Which orbitals give the best lower bound from a few operators: 5 electrons in 4 orbitals of the radical cation of nitrogen trifluoride

F₃N⁺, the radical cation of nitrogen trifluoride (SMILES FN(F)F, with its heavy atoms numbered from the left). Bond lengths in Å: N–F3 1.28. We keep 5 electrons in 4 atom-centred combinations of ROHF/6-31G orbitals of the doublet, and freeze the other 28. They are 1 = sp(N→F3), 2 = sp(F3→N), 3 = p(F3), 4 = sp(N).

Let a_p and b_p remove an up and a down electron from orbital p, and E_pq = a_p†a_q + b_p†b_q. Then H = Σ h_pq E_pq + ½ Σ (pq|rs) (E_pq E_rs − δ_qr E_ps) is defined by these rounded integrals, with h_pq = h_qp and (pq|rs) = (qp|rs) = (rs|pq). Any others are set to zero. That can drop small repulsion integrals, apart from their mean field, which we add to h. With that and the rounding, this H is only a model of the active space. Energies are in millihartree.
h11 = −3465, h22 = −4086, h33 = −3679, h44 = −2804, h12 = −583, h13 = 18, h14 = −104, h23 = −11, h24 = 37, h34 = −133
(11|11) = 948, (11|22) = 571, (11|33) = 467, (11|44) = 687, (22|22) = 1096, (22|33) = 886, (22|44) = 392, (33|33) = 927, (33|44) = 344, (44|44) = 735
(12|12) = 16, (13|13) = 5, (14|14) = 65, (23|23) = 68, (24|24) = 3, (34|34) = 3
(11|12) = 43, (11|13) = −2, (11|23) = −2, (11|24) = −2, (11|34) = 9, (22|12) = 5, (22|14) = 3, (22|23) = 5, (22|24) = −21, (22|34) = 14, (33|12) = −8, (33|14) = 4, (33|23) = 5, (33|24) = −17, (33|34) = 10, (44|12) = 10, (44|13) = 3, (44|14) = 20, (44|24) = 11, (44|34) = −8
(12|34) = 4, (13|14) = 9, (13|23) = 3, (13|24) = 2, (14|23) = 12, (14|24) = 2, (23|24) = 4

E₀ is the lowest energy of this finite-basis H for 5 electrons with total spin 1/2. ⟨H⟩ is linear in the moments γ_pq = ⟨E_pq⟩ and Γ(pq|rs) = ⟨E_pq E_rs⟩ − δ_qr γ_ps, the spin-free one- and two-electron reduced density matrices (RDMs). As H is real, we can take the state to be real, with γ_pq = γ_qp and Γ(pq|rs) = Γ(rs|pq) = Γ(qp|sr). Minimizing ⟨H⟩ over all values of the moments that meet a chosen set of necessary conditions is a semidefinite program, and gives a lower bound (the variational 2-RDM method, or bootstrap).

Our operators are the excitations E_pq, the triplet excitations M_pq = √6 b_p†a_q, the singlet pairs S_pq = b_q a_p + b_p a_q, the triplet pairs T_pq = √6 a_q a_p, the hole pairs S† and T†, and c_p = √2 a_p and c†. The square roots only clear fractions. Averaging a state over all directions of its spin leaves γ and Γ unchanged, so we always do so, for trial states too. Then γ and Γ determine the averages of our operators' products. Normal ordering gives
⟨E_pq†E_rs⟩ = δ_pr γ_qs + Γ(qp|rs)
⟨M_pq†M_rs⟩ = 3δ_pr γ_qs − Γ(qp|rs) − 2Γ(qs|rp)
⟨S_pq†S_rs⟩ = Γ(pr|qs) + Γ(ps|qr)
For holes, add 2δ_pq w_rs + 2δ_rs w_pq − δ_ps w_rq − δ_rq w_ps to each Γ(pq|rs), where w = δ − γ.

The N-representability conditions that we impose are:
- Sum rules, two for the number of electrons and one for the total spin: Σ γ_pp = 5, Σ_r Γ(pq|rr) = 4γ_pq and Σ Γ(pq|qp) = −4.
- Box bounds: 0 ≤ γ_pp ≤ 2, 0 ≤ Γ(pp|qq) ≤ 4, and any other γ is within ±1 and Γ within ±2.
- ⟨A†A⟩ ≥ 0 for each single operator A above.
- The square O†O has ⟨O†O⟩ ≥ 0 for every real combination O of the operators in a chosen basis, so that their moment matrix ⟨A†B⟩ is positive semidefinite. It has a block for each type of operator, and the constant 1 counts as type E. Complete blocks give the P (S, T), Q (S†, T†) and G (E, M) conditions.

This H is small enough to diagonalize, so we do that first. To make a trial state, we take the main kets of the exact lowest state, and optimize and round their amplitudes. This trial state, which we don't normalize, gives an upper bound. In its kets, pq creates the singlet pair a_p†b_q† + a_q†b_p†, pp creates a_p†b_p†, and a lone p creates a_p†.
ψ = 100|12 33 4⟩ + 87|22 33 4⟩ + 75|11 33 4⟩ − 39|22 44 3⟩ − 30|12 44 3⟩ − 17|11 33 2⟩ − 16|11 44 3⟩ + 13|22 33 1⟩ + 10|22 34 1⟩ − 8|11 34 2⟩ − 8|33 44 2⟩ − 6|33 44 1⟩ − 4|11 22 4⟩ + 4|22 44 1⟩ + 3|14 33 2⟩ − 2|11 44 2⟩
Its energy is U ≈ −12821.695, and its correlation energy, counted from the determinant of its most occupied natural orbitals, is 33. The orbitals hold 0.92, 1.10, 1.89 and 1.09 electrons. By the gap we mean U minus the lower bound, and by a gain or loss a rise or fall of the lower bound. We also solve with complete blocks beforehand, and use that bound and E₀ to judge our progress and decide when to stop.

We start with an empty basis. The bound is then −14846.

A complete block is the same condition in any orbitals, but a few operators are not, and nor are the box bounds. We add up to 20 operators in these orbitals, and then start again in localized orbitals that span the same space. To set that budget, we made a first run in each set of orbitals, not shown here. Each could go past 8 operators while its gap was still large, but had to stop once it had 20 or more. They added 20 and 23 respectively, and both were cut off with their gaps still large. We took the smallest number, but at least 8. At each step we look for single operators or small groups that would rule out the current minimizer, and shortlist them, mainly by cheap estimates that use ψ. We try each candidate by solving again, and keep the one that raises the bound most per operator. Those that we show or work through are picked afterwards: the winner, and a sample that favours large gains and violations. Choices are made before rounding, and ties or very near ties are broken arbitrarily. Gains, losses and computed bounds follow from the rounded gaps, so a very small gain or loss shows as zero. Moments, matrix entries, weights and other diagnostics are each rounded from unrounded values, so they can disagree in the last digits, or show as zero when small. Numbers are computed in floating point unless they are called proved. Proved bounds are rounded outwards, and the windows between them come from the printed numbers, as do percentages. By the minimizer we mean the optimal moments, taken near their analytic centre if they aren't unique.

Step 1. The gap is 2024. We try 22 candidates, and show 5.
The off-diagonal moments that lower the minimizer's energy most, relative to ψ, are Γ(11|12) = −2 (0.43 in ψ; coefficient 86 in ⟨H⟩, counting every term with this moment), γ34 = 1 (0.30 in ψ; coefficient −266 in ⟨H⟩), γ14 = 1 (0.12 in ψ; coefficient −208 in ⟨H⟩) and Γ(23|23) = −2 (−0.02 in ψ; coefficient 68 in ⟨H⟩).
Gains from some candidates: M23 and M24 → 39; S11 and S44 → 117; S11† and S12† → 198; S11† and S44† → 130; c1† and c2† → 140.
A larger group can help where its members can't. So when progress is slow, we may also add many of a block's operators at once, and repeatedly drop those that the certificate needs least. Of the groups along the way that are small enough for one step (never over 14) and keep over 15% of the gain that the pruning starts with, we take the one that gains most per operator. Blocks that are hardly violated or lack fewer than four operators are left out. A dash means that the operators added gain too little to be worth pruning, or that pruning left no such group.
block | lowest eigenvalue if complete | missing operators | gain from all | group left by pruning | its gain | per operator
E | −14 | 17 | 1969 | 1, E11, E12, E14, E21, E23, E24, E32, E34, E41, E42, E44 | 1681 | 140
M | −27 | 16 | 1810 | M11, M12, M13, M14, M21, M22, M23, M24, M31, M32, M34, M41, M42, M44 | 1649 | 118
S | −14 | 10 | 810 | S11, S12, S22, S24, S33, S34, S44 | 672 | 96
S† | −17 | 10 | 1045 | S11†, S12†, S44† | 336 | 112
T | −5.0 | 6 | 58 | – | – | –
T† | −3.6 | 6 | 35 | – | – | –
c | −1.0 | 4 | 78 | – | – | –
c† | −0.90 | 4 | 351 | c1†, c2†, c3†, c4† | 351 | 88
We keep the constant, E11, E12, E14, E21, E23, E24, E32, E34, E41, E42 and E44.

In tables, O combines the new operators, and perhaps some already in the basis, so that its square has a negative average at the minimizer.

Step 2, showing only what we keep:
step | gap | add | O | ⟨O†O⟩ | in ψ | gain
2 | 343 | E31 | E31 + 0.8 E14 + 0.7 E24 | −5.5 | 0.06 | 118

The dual solution is a certificate: it writes ⟨H⟩ as the bound plus nonnegative terms, such as weighted squares. A term's slack is its value in ψ, so the slacks add up to the gap and show where the bound, or ψ, falls short. In a tight certificate, an operator's square can therefore have a large weight only if the operator nearly annihilates ψ. A certificate's split into squares isn't unique, so squares that we quote in different places can come from different splits. If a square averages to −v at the minimizer, forcing it up to zero should raise the bound by about kv²/2, where k is its stiffness. A new operator often gains more than that, since it allows other squares too. One extra solve gives the stiffness of every square: 1/k = gᵀ(∇²Φ)⁻¹g, where g is the gradient of that average with respect to the independent moments, and Φ = −μ Σ log det is the interior-point solver's barrier, summed over the blocks and scalar inequalities, at the central path's point with μ = gap/200. These estimates can be a poor guide, so we leave them out at steps where box bounds account for much of the gap.

Step 3. The gap is 225.1. We try 22 candidates, and show 9.
(a) The minimizer has Γ(14|22) = 2 (0.15 in ψ; coefficient 6 in ⟨H⟩), Γ(22|24) = 2 (−0.03 in ψ; coefficient −42 in ⟨H⟩), γ22 = 1.26, γ24 = −0.01, γ44 = 1.10, Γ(14|41) = −0.64, Γ(14|42) = −0.44, Γ(22|22) = 0.52 and Γ(24|42) = −0.52. For O = E14 − E22 + 0.9 E24,
⟨O†O⟩ = [γ44 + Γ(14|41)] + [γ22 + Γ(22|22)] + 0.81[γ44 + Γ(24|42)] − 2Γ(14|22) + 1.8Γ(14|42) − 1.8[γ24 + Γ(22|24)] = 0.46 + 1.78 + 0.47 − 4.00 − 0.79 − 3.58 = −5.66, against 1.5 in ψ.
Adding E22 would give the enlarged matrix the lowest eigenvalue −3.4, whose eigenvector's square has stiffness 4.7, which suggests a gain of 27. It gains 99.1.
(b) The minimizer has Γ(33|34) = 2 (0.30 in ψ; coefficient 20 in ⟨H⟩), Γ(24|33) = −2 (−0.08 in ψ; coefficient −34 in ⟨H⟩), γ33 = 1.57, γ34 = 0.69, Γ(24|43) = 0.01, Γ(33|33) = 1.14 and Γ(34|43) = −0.63. For O = E34 − 0.9 E33 − 0.7 E24,
⟨O†O⟩ = [γ44 + Γ(34|43)] + 0.81[γ33 + Γ(33|33)] + 0.49[γ44 + Γ(24|42)] − 1.8[γ34 + Γ(33|34)] − 1.4Γ(24|43) + 1.26Γ(24|33) = 0.47 + 2.20 + 0.28 − 4.84 − 0.01 − 2.52 = −4.42, against 2.3 in ψ.
Adding E33 would give eigenvalue −3.6 and stiffness 6.6, so we expect 43. It gains 99.1.
(c) The minimizer has Γ(33|44) = 1.90. For O = M33 + M43,
⟨O†O⟩ = [3γ33 − 3Γ(33|33)] + [3γ33 − 2Γ(33|44) − Γ(34|43)] − 6Γ(33|34) = 1.29 + 1.54 − 12.00 = −9.17, against 1.2 in ψ.
Adding M33 and M43 would give eigenvalue −4.6 and stiffness 6.3, so we expect 67. They gain 12.3.
Gains from other candidates: E13 → 19.2; E22, E33 and E43 → 148.0; E43 → 47.9; S22† and S24† → 16.0; S23† and S34† → 15.6; T23† and T24† → 15.3.
We keep E22, which counts the electrons in sp(F3→N). The operator E22 − 1.1 E21 takes an electron from the antibonding combination of sp(F3→N) and sp(N→F3), φ2 − 1.1φ1 (where φ_p is orbital p), which holds only 0.05 electrons. So its square averages to only 0.10 in ψ, against 1.6 for E22 alone. The new certificate has E22 in the square of E11 + 0.69 E44 + 0.38 E21 − 0.37 E22 − 1.21 + …, with weight 376.

Step 4. The gap is 126.0. We try 22 candidates, and show 11.
(a) The minimizer has Γ(34|34) = −2 (0.00 in ψ; coefficient 3 in ⟨H⟩), Γ(13|13) = −2 (−0.02 in ψ; coefficient 5 in ⟨H⟩), Γ(11|11) = 0.33, Γ(14|14) = −0.05, Γ(33|33) = 1.42 and Γ(44|44) = 0.18. For O = S33 + 0.9 S44 + 0.8 S11,
⟨O†O⟩ = 2Γ(33|33) + 1.62Γ(44|44) + 1.28Γ(11|11) + 3.6Γ(34|34) + 3.2Γ(13|13) + 2.88Γ(14|14) = 2.84 + 0.29 + 0.42 − 7.20 − 6.40 − 0.14 = −10.19, against 4.3 in ψ.
Adding S11, S33 and S44 would give eigenvalue −4.2 and stiffness 5.7, so we expect 50. They gain 12.5.
(b) The minimizer has Γ(34|44) = 0.81 (0.29 in ψ; coefficient −16 in ⟨H⟩), γ33 = 1.71, γ34 = 0.73, γ44 = 1.09 and Γ(34|43) = −0.56. For O = E34 + E43 − 0.7 E44,
⟨O†O⟩ = [γ44 + Γ(34|43)] + [γ33 + Γ(34|43)] + 0.49[γ44 + Γ(44|44)] + 2Γ(34|34) − 1.4Γ(34|44) − 1.4[γ34 + Γ(34|44)] = 0.53 + 1.15 + 0.62 − 4.00 − 1.13 − 2.16 = −4.99, against 0.45 in ψ.
Adding E43 would give eigenvalue −2.2 and stiffness 18, so we expect 44. It gains 48.9.
(c) The minimizer has γ11 = 1.00. For O = S33† + 0.9 S11†,
⟨O†O⟩ = [4 − 4γ33 + 2Γ(33|33)] + 0.81[4 − 4γ11 + 2Γ(11|11)] + 3.6Γ(13|13) = 0.00 + 0.53 − 7.20 = −6.67, against 0.74 in ψ.
Adding S11† and S33† would give eigenvalue −3.7 and stiffness 10, so we expect 68. They gain 10.0.
Gains from other candidates: E13 → 33.4; M13 and M31 → 7.8; M34 and M43 → 5.4; S33 and S44 → 4.4; S34 and S44 → 24.6; S33† and S44† → 6.0; T13† and T14† → 17.1; T13†, T14† and T23† → 21.9.
We keep E43, which moves an electron from p(F3) to sp(N).

Step 5. The gap is 77.1. We try 22 candidates.
Off the diagonal, the energy is lowered most by γ14 = 0.23 (0.12 in ψ; coefficient −208 in ⟨H⟩), γ34 = 0.36 (0.30 in ψ; coefficient −266 in ⟨H⟩) and Γ(23|23) = −0.23 (−0.02 in ψ; coefficient 68 in ⟨H⟩).
As a check, we then solve for each operator not yet in block E, with these gains: E13 → 21.7; E33 → 0.0.
The best of these is also the best of our candidates. We keep E13, which moves an electron from p(F3) to sp(N→F3). The operator E13 + 1.1 E23 puts an electron into the bonding combination of sp(N→F3) and sp(F3→N), φ1 + 1.1φ2, which already holds 1.97 electrons. So its square averages to only 0.051 in ψ, against 1.0 for E13 alone. The new certificate has E13 in the square of E23 + 0.87 E13 + 0.5 E32 − 0.17 E44 + …, with weight 38.

Steps 6 and 7, showing only what we keep:
step | gap | add | O | ⟨O†O⟩ | in ψ | gain
6 | 55.4 | M11, M12, M21 | M11 + M21 − 0.8 M12 | −1.1 | 0.42 | 28.5
7 | 26.93 | M22 | M21 − 0.8 M22 − 0.7 M12 + 0.6 M11 | −0.088 | 0.012 | 3.02

With 20 operators added, the bound is −12845.61 and the gap is 23.91.

The sum-of-squares certificate for the conditions that we chose, rounded to rational numbers and verified in exact arithmetic, proves E₀ ≥ −12845.61. These are some of its main squares:
weight | operator | slack
373 | E11 + 0.63 E21 + 0.49 E44 − 1.3 + … | 2.7
237 | E44 − 0.4 E22 − 0.27 E43 − 0.59 + … | 2.1
51 | M21 − 0.72 M12 − 0.7 M22 + 0.64 M11 | 0.9
To see why E44 and E22 go together, note that E44|12 33 4⟩ = E22|12 33 4⟩. So this ket of ψ is annihilated by E44 − E22. Its square averages to 0.47 in ψ, against 1.3 for E44 alone.
The operator M21 + 0.9 M11 puts an electron into the bonding combination of sp(F3→N) and sp(N→F3), φ2 + 0.9φ1, which already holds 1.97 electrons. So its square averages to only 0.059 in ψ, against 1.0 for M21 alone.

With the trial state, we have proved −12845.61 ≤ E₀ ≤ −12821.69, a window of 23.92, or 72% of ψ's correlation energy. Our earlier diagonalization gave E₀ ≈ −12821.95, so the lower bound is off by 23.66 and the upper by 0.26.

Now take localized orbitals. In terms of the first set of orbitals χ, they are:
1 = σ(N–F3) ≈ 0.68χ1 + 0.73χ2 + 0.05χ4
2 = p(F3) ≈ 0.96χ3 + 0.26χ4
3 = sp(N) ≈ 0.06χ1 − 0.13χ2 − 0.26χ3 + 0.96χ4
4 = σ*(N–F3) ≈ 0.73χ1 − 0.67χ2 − 0.12χ4
The integrals are rounded afresh, so E₀ may change a little:
h11 = −4379, h22 = −3686, h33 = −2833, h44 = −3136, h12 = 2, h13 = 77, h14 = 255, h23 = 106, h24 = −28, h34 = −162
(11|11) = 860, (11|22) = 679, (11|33) = 553, (11|44) = 773, (22|22) = 861, (22|33) = 410, (22|44) = 655, (33|33) = 685, (33|44) = 553, (44|44) = 750
(12|12) = 47, (13|13) = 39, (14|14) = 218, (23|23) = 56, (24|24) = 32, (34|34) = 41
(11|12) = −3, (11|13) = −26, (11|14) = −26, (11|23) = −22, (11|24) = 3, (11|34) = 44, (22|13) = −50, (22|14) = −179, (22|23) = −123, (22|24) = 22, (22|34) = 56, (33|12) = 14, (33|13) = 45, (33|14) = 111, (33|23) = 72, (33|24) = −11, (33|34) = −10, (44|12) = −10, (44|13) = −29, (44|14) = −29, (44|23) = −22, (44|24) = 4, (44|34) = 26
(12|13) = 11, (12|23) = −4, (12|24) = −25, (12|34) = 21, (13|14) = 41, (13|23) = 25, (13|24) = 9, (13|34) = 13, (14|23) = 85, (14|24) = −18, (14|34) = −39, (23|24) = −4, (23|34) = −20, (24|34) = 3

As before, we first diagonalize H, solve with complete blocks, and make a trial state:
ψ = 100|11 22 3⟩ − 9|22 44 3⟩ − 6|11 33 2⟩ + 5|14 33 2⟩ + 2|11 23 4⟩ − 2|11 44 3⟩ + 2|22 33 4⟩ − 2|22 44 1⟩ − |12 44 3⟩ + |22 34 1⟩
Its energy is U ≈ −12820.222, and its correlation energy, counted from its first ket, is 31. The orbitals hold 1.98, 1.99, 1.01 and 0.02 electrons.

With the same starting basis, the bound is −19515.

Steps 1 to 6, showing only what we keep:
step | gap | add | O | ⟨O†O⟩ | in ψ | gain
1 | 6695 | E14, E32, E33, E34 | E32 − E34 + 0.9 E14 + 0.9 E33 | −24 | 1.8 | 1510
2 | 5185 | E22 | E32 + E33 − 0.7 E22 | −3.6 | 1.3 | 953
3 | 4232 | E23 | E23 + 0.7 E32 − 0.6 E22 | −6.1 | 1.7 | 828
4 | 3404 | E13 | E13 + E34 | −4.0 | 0.02 | 787
5 | 2617 | E41 | E13 + E14 + E41 | −6.0 | 1.6 | 685
6 | 1932 | 1 | E14 − 0.9 E13 + 1 | −2.6 | 1.0 | 401

Step 7. The gap is 1531. We try 22 candidates.
Terms with most slack, taking at most one from each block: 50(2 − Γ(12|42)) has 100; 50(2 − Γ(12|24)) has 99; 47(2 + Γ(12|12)) has 94.
Off the diagonal, the energy is lowered most by Γ(11|34) = −1.90 (0.00 in ψ; coefficient 88 in ⟨H⟩), Γ(14|44) = 1.99 (0.00 in ψ; coefficient −58 in ⟨H⟩), Γ(13|44) = 1.99 (0.00 in ψ; coefficient −58 in ⟨H⟩) and Γ(12|42) = 2 (0.00 in ψ; coefficient −50 in ⟨H⟩).
As a check, we then solve for each operator not yet in block E, with these gains: E11 → 96; E12 → 236; E21 → 239; E24 → 359; E31 → 138; E42 → 256; E43 → 150; E44 → 96.
The best of these is also the best of our candidates. We keep E24, which moves an electron from σ*(N–F3) to p(F3). Since E24 puts an electron into the nearly full p(F3), it nearly annihilates ψ, and its square averages to only 0.0038 there. The new certificate has E24 in the square of E24 + 0.14 E22 − 0.13 E14 − 0.13 E41 + …, with weight 135, and its cross terms with E24 supply 38 of the coefficient 44 of Γ(22|24) in ⟨H⟩.

Step 8. The gap is 1172. We try 22 candidates, and show 9.
add | O | ⟨O†O⟩ | in ψ | gain
E12 | E12 − E24 | −4.0 | 0.02 | 337
E12, E21 | E12 + E21 − E24 | −12 | <0.1 | 657
E21 | E21 + 0.7 E13 + 0.7 E34 | −5.6 | 0.01 | 339
E31 | E31 + 0.8 E13 + 0.8 E34 | −5.4 | 1.0 | 173
M11, M13, M21 | M11 − M13 + M21 | −36 | 0.1 | 66
M12, M24 | M12 + M24 | −12 | 0.1 | 99
M13, M21, M22 | M21 − 0.9 M13 − 0.9 M22 | −28 | 0.1 | 62
S11†, S22† | S11† + S22† | −8.0 | 0.05 | 94
T12†, T24† | T12† − T24† | −3.8 | 0.04 | 94
We keep E21, which moves an electron from σ(N–F3) to p(F3). Since E21 puts an electron into the nearly full p(F3), it nearly annihilates ψ, and its square averages to only 0.0079 there. The new certificate has E21 in the square of E21 − 0.79 E24 + 0.7 E33 − 1.22 + …, with weight 32, and its cross terms with E21 supply all of the coefficient −50 of Γ(12|24) in ⟨H⟩.

Step 9. The gap is 833. We try 22 candidates, and show 6.
Off the diagonal, the energy is lowered most by Γ(11|34) = −1.98 (0.00 in ψ; coefficient 88 in ⟨H⟩), Γ(13|44) = 2.00 (0.00 in ψ; coefficient −58 in ⟨H⟩), Γ(14|44) = 1.94 (0.00 in ψ; coefficient −58 in ⟨H⟩) and Γ(12|42) = 2 (0.00 in ψ; coefficient −50 in ⟨H⟩).
add | O | ⟨O†O⟩ | in ψ | gain
E11 | E11 + 0.9 E13 + 0.9 E34 − 0.6 E22 | −6.6 | 0.67 | 126
E12 | E12 + E21 | −4.0 | 0.04 | 318
E12, E31, E44 | E34 − E44 + 0.8 E12 + 0.7 E31 | −15 | 0.5 | 626
E44 | E21 − E44 | −3.9 | 0.04 | 126
M12, M24 | M12 + M24 | −12 | 0.1 | 98
T14†, T23† | T14† + T23† | −3.9 | <0.01 | 82
We keep E12, which moves an electron from p(F3) to σ(N–F3).

Step 10. The gap is 515. We try 22 candidates, and show 12.
(a) The minimizer has Γ(34|34) = −2 (0.00 in ψ; coefficient 41 in ⟨H⟩), Γ(13|34) = −2 (−0.01 in ψ; coefficient 26 in ⟨H⟩), γ33 = 1.02, γ44 = 0.08, Γ(13|31) = −0.97, Γ(13|43) = −0.06 and Γ(34|43) = −0.01. For O = E43 + 0.8 E13 + 0.8 E34,
⟨O†O⟩ = [γ33 + Γ(34|43)] + 0.64[γ33 + Γ(13|31)] + 0.64[γ44 + Γ(34|43)] + 1.6Γ(13|34) + 1.6Γ(34|34) + 1.28Γ(13|43) = 1.01 + 0.03 + 0.04 − 3.20 − 3.20 − 0.08 = −5.40, against 1.0 in ψ.
Adding E43 would constrain Γ(34|34), Γ(13|34) and Γ(24|34), whose box-bound terms have slack 82 + 52 + 12 = 146. It gains 155.
(b) The minimizer has Γ(13|13) = −2 (0.00 in ψ; coefficient 39 in ⟨H⟩), γ11 = 1.95 and γ14 = −0.06. For O = E31 + 0.8 E13 + 0.8 E34,
⟨O†O⟩ = [γ11 + Γ(13|31)] + 0.64[γ33 + Γ(13|31)] + 0.64[γ44 + Γ(34|43)] + 1.6Γ(13|13) + 1.6[γ14 + Γ(13|34)] + 1.28Γ(13|43) = 0.98 + 0.03 + 0.04 − 3.20 − 3.30 − 0.08 = −5.53, against 1.0 in ψ.
Adding E31 would constrain Γ(13|13), Γ(13|34) and Γ(13|24), whose box-bound terms have slack 78 + 52 + 37 = 167. It gains 179.
(c) The minimizer has Γ(33|33) = 0.04 and Γ(44|44) = 0. For O = S33 + S44,
⟨O†O⟩ = 2Γ(33|33) + 2Γ(44|44) + 4Γ(34|34) = 0.08 + 0.00 − 8.00 = −7.92, against 0.07 in ψ.
Adding S33 and S44 would constrain Γ(34|34), whose box-bound term has slack 82. They gain 82.
Gains from other candidates: E11 → 129; E11, E43 and E44 → 283; E44 → 129; M13 and M31 → 70; M14, M34 and M44 → 95; M34 and M44 → 72; S34 and S44 → 72; S11† and S33† → 78; S33† and S44† → 75.
We keep E31, which moves an electron from σ(N–F3) to sp(N).

Step 11. The gap is 336. We try 22 candidates, and show 8.
Terms with most slack: 41(2 + Γ(34|34)) has 82; 34(2 − Γ(34|44)) has 67.
(a) The minimizer has Γ(34|34) = −2 (0.00 in ψ; coefficient 41 in ⟨H⟩), γ33 = 1.01, γ44 = 0.08, Γ(33|33) = 0.02 and Γ(44|44) = 0. For O = S33† + 0.6 S44†,
⟨O†O⟩ = [4 − 4γ33 + 2Γ(33|33)] + 0.36[4 − 4γ44 + 2Γ(44|44)] + 2.4Γ(34|34) = 0.00 + 1.32 − 4.80 = −3.48, against 1.4 in ψ.
Adding S33† and S44† would constrain Γ(34|34), whose box-bound term has slack 82. They gain 74.
(b) The minimizer has Γ(11|34) = −2 (0.00 in ψ; coefficient 88 in ⟨H⟩) and Γ(11|14) = −2 (−0.02 in ψ; coefficient −52 in ⟨H⟩). For A = E11, B = E14, C = E34 and D = E22,
⟨A†A⟩ = γ11 + Γ(11|11) = 3.89
⟨A†B⟩ = γ14 + Γ(11|14) = −2.03, ⟨B†B⟩ = γ44 + Γ(14|41) = 0.07
⟨A†C⟩ = Γ(11|34) = −2, ⟨B†C⟩ = Γ(14|43) = −0.07, ⟨C†C⟩ = γ44 + Γ(34|43) = 0.08
⟨A†D⟩ = Γ(11|22) = 3.86, ⟨B†D⟩ = Γ(14|22) = −0.05, ⟨C†D⟩ = Γ(22|34) = −0.01, ⟨D†D⟩ = γ22 + Γ(22|22) = 3.85
So O = A + 0.9B + 0.9C − 0.6D has ⟨O†O⟩ = −6.5, against 0.64 in ψ.
Adding E11 would constrain Γ(11|12), Γ(11|14) and Γ(11|34), whose box-bound terms have slack 28 + 12 + 5 = 45. It gains 129.
Gains from other candidates: E43 → 104; E44 → 129; M11 and M12 → 27; M11 and M13 → 11; M34 and M44 → 71; T13† and T14† → 72.
We keep E11, which counts the electrons in σ(N–F3).

Steps 12 to 16, showing only what we keep:
step | gap | add | O | ⟨O†O⟩ | in ψ | gain
12 | 207.1 | E43 | E24 + 0.8 E43 | −2.5 | 0.64 | 103.7
13 | 103.4 | E42 | E24 + 0.6 E42 | −1.7 | 0.67 | 63.3
14 | 40.1 | M14, M41 | M14 − 0.2 M41 | −0.19 | 0.075 | 12.1
15 | 27.96 | M23 | M14 + 0.7 M23 − 0.1 M41 | −0.083 | 0.015 | 3.74
16 | 24.22 | M32 | M14 + 0.8 M23 − 0.2 M32 − 0.1 M41 | −0.074 | 0.14 | 1.59

With 20 operators added, the bound is −12842.85 and the gap is 22.63.

The sum-of-squares certificate for the conditions that we chose, rounded to rational numbers and verified in exact arithmetic, proves E₀ ≥ −12842.85. These are some of its main squares:
weight | operator | slack
580 | E14 − 0.23 E22 + 0.21 E33 + 0.22 + … | 2.8
131 | M14 + 0.25 M23 − 0.1 M41 − 0.04 M32 | 1.4
124 | E34 + 0.71 E21 + 0.18 E13 − 0.52 + … | 4.0
Note that M14|22 44 3⟩ = −M41|11 22 3⟩. These kets have amplitudes −9 and 100 in ψ, so they cancel in M14 − 0.09 M41. Its square averages to 0.0034 in ψ, against 0.051 for M14 alone.

With the trial state, we have proved −12842.85 ≤ E₀ ≤ −12820.22, a window of 22.63, or 73% of ψ's correlation energy. Our earlier diagonalization gave E₀ ≈ −12820.87, so the lower bound is off by 21.98 and the upper by 0.65.

Each set of orbitals has its own trial state, and complete blocks would leave them gaps of 2.142 and 2.503. So to compare them, we give how far each gap is above that:
operators added, at most | atom-centred orbitals | localized orbitals
0 | 2022 | 6692
4 | 2022 | 5182
8 | 2022 | 1929
12 | 341 | 512
16 | 53.3 | 37.6
20 | 21.77 | 20.13